Testing nine moments of four fermion modes

The c are fermion operators, and n = c†c. Does any state have these means?
  (a) ⟨n₂⟩ = 0.55, ⟨n₃⟩ = 0.4, ⟨n₁n₂⟩ = 0.05, ⟨n₂n₃⟩ = 0.05, ⟨n₃n₄⟩ = 0.1, ⟨c†₂c₃⟩ = −0.05, ⟨n₂c†₁c₃⟩ = −0.45, ⟨n₃c†₁c₂⟩ = −0.35, ⟨c†₁c†₃c₄c₂⟩ = 0.05
  (b) ⟨n₂⟩ = 0.14, ⟨n₃⟩ = 0.7, ⟨n₁n₂⟩ = 0, ⟨n₂n₃⟩ = 0.1, ⟨n₃n₄⟩ = 0.44, ⟨c†₂c₃⟩ = 0.16, ⟨n₂c†₁c₃⟩ = 0, ⟨n₃c†₁c₂⟩ = 0.2, ⟨c†₁c†₃c₄c₂⟩ = −0.12
  (c) ⟨n₂⟩ = 0.8, ⟨n₃⟩ = 0.4, ⟨n₁n₂⟩ = 0.4, ⟨n₂n₃⟩ = 0.4, ⟨n₃n₄⟩ = 0, ⟨c†₂c₃⟩ = −0.2, ⟨n₂c†₁c₃⟩ = −0.4, ⟨n₃c†₁c₂⟩ = 0.1, ⟨c†₁c†₃c₄c₂⟩ = 0
  (d) ⟨n₂⟩ = 0.65, ⟨n₃⟩ = 0.25, ⟨n₁n₂⟩ = 0.2, ⟨n₂n₃⟩ = 0.15, ⟨n₃n₄⟩ = 0.05, ⟨c†₂c₃⟩ = −0.2, ⟨n₂c†₁c₃⟩ = 0.1, ⟨n₃c†₁c₂⟩ = −0.25, ⟨c†₁c†₃c₄c₂⟩ = −0.2

(a) For A = x₁·c†₁c₂ + x₂·c†₃c₂ + x₃·n₃ + x₄·c†₄c₃ with real x, every state has ⟨A†A⟩ = xᵀMx ≥ 0 (the G condition). Here Mᵢⱼ is the real part of ⟨Oᵢ†Oⱼ⟩, for the operators O in A. The given means are real, so the adjoint of each operator has the same mean:
  M₁₁ = ⟨n₂⟩ − ⟨n₁n₂⟩; M₁₂ = −⟨n₂c†₁c₃⟩; M₁₃ = ⟨n₃c†₁c₂⟩; M₁₄ = ⟨c†₁c†₃c₄c₂⟩
  M₂₂ = ⟨n₂⟩ − ⟨n₂n₃⟩; M₂₃ = ⟨c†₂c₃⟩; M₂₄ = 0
  M₃₃ = ⟨n₃⟩; M₃₄ = 0
  M₄₄ = ⟨n₃⟩ − ⟨n₃n₄⟩
With the given numbers, M = [[0.5, 0.45, −0.35, 0.05], [0.45, 0.5, −0.05, 0], [−0.35, −0.05, 0.4, 0], [0.05, 0, 0, 0.3]]. No principal 2 × 2 minor is negative. Completing squares,
  20xᵀMx = (1/6)(x₁ + 6x₄)² + (1/8)(−7x₁ − x₂ + 8x₃)² + (1/632)(65x₁ + 79x₂)² − (1411/474)x₁².

The squared forms are independent, so a negative coefficient makes xᵀMx negative for some x, and no state has these means. For example, A = n₃ + c†₁c₂ − c†₃c₂ demands 2⟨n₂⟩ + ⟨n₃⟩ − 2⟨c†₂c₃⟩ − ⟨n₁n₂⟩ − ⟨n₂n₃⟩ + 2⟨n₂c†₁c₃⟩ + 2⟨n₃c†₁c₂⟩ ≥ 0, but 2·0.55 + 0.4 − 2·(−0.05) − 0.05 − 0.05 + 2·(−0.45) + 2·(−0.35) = −0.1.

(b) With the given numbers, M = [[0.14, 0, 0.2, −0.12], [0, 0.04, 0.16, 0], [0.2, 0.16, 0.7, 0], [−0.12, 0, 0, 0.26]]. Completing squares,
  50xᵀMx = 2(x₂ + 4x₃)² + (1/3)(10x₁ + 3x₃)² + (1/13)(−6x₁ + 13x₄)² − (1135/39)x₁².

No state has these means: A = −n₃ + c†₁c₂ + 2c†₃c₂ demands 5⟨n₂⟩ + ⟨n₃⟩ − 4⟨c†₂c₃⟩ − ⟨n₁n₂⟩ − 4⟨n₂n₃⟩ − 4⟨n₂c†₁c₃⟩ − 2⟨n₃c†₁c₂⟩ ≥ 0, but 5·0.14 + 0.7 − 4·0.16 − 4·0.1 − 2·0.2 = −0.04.

(c) With the given numbers, M = [[0.4, 0.4, 0.1, 0], [0.4, 0.4, −0.2, 0], [0.1, −0.2, 0.4, 0], [0, 0, 0, 0.4]]. Completing squares,
  10xᵀMx = 4x₄² + (2x₁ + 2x₂ − x₃)² + 3(x₁ + x₃)² − 3x₁².

No state has these means: A = −n₃ + c†₁c₂ − c†₃c₂ demands 2⟨n₂⟩ + ⟨n₃⟩ + 2⟨c†₂c₃⟩ − ⟨n₁n₂⟩ − ⟨n₂n₃⟩ + 2⟨n₂c†₁c₃⟩ − 2⟨n₃c†₁c₂⟩ ≥ 0, but 2·0.8 + 0.4 + 2·(−0.2) − 0.4 − 0.4 + 2·(−0.4) − 2·0.1 = −0.2.

(d) With the given numbers, M = [[0.45, −0.1, −0.25, −0.2], [−0.1, 0.5, −0.2, 0], [−0.25, −0.2, 0.25, 0], [−0.2, 0, 0, 0.2]]. Completing squares,
  20xᵀMx = 4(−x₁ + x₄)² + (1/5)(5x₁ − 2x₂ − 5x₃)² + (2/115)(23x₂ − 15x₃)² − (90/23)x₃².

No state has these means: A = n₃ + c†₁c₂ + c†₃c₂ + c†₄c₃ demands 2⟨n₂⟩ + 2⟨n₃⟩ + 2⟨c†₂c₃⟩ − ⟨n₁n₂⟩ − ⟨n₂n₃⟩ − ⟨n₃n₄⟩ − 2⟨n₂c†₁c₃⟩ + 2⟨n₃c†₁c₂⟩ + 2⟨c†₁c†₃c₄c₂⟩ ≥ 0, but 2·0.65 + 2·0.25 + 2·(−0.2) − 0.2 − 0.15 − 0.05 − 2·0.1 + 2·(−0.25) + 2·(−0.2) = −0.1.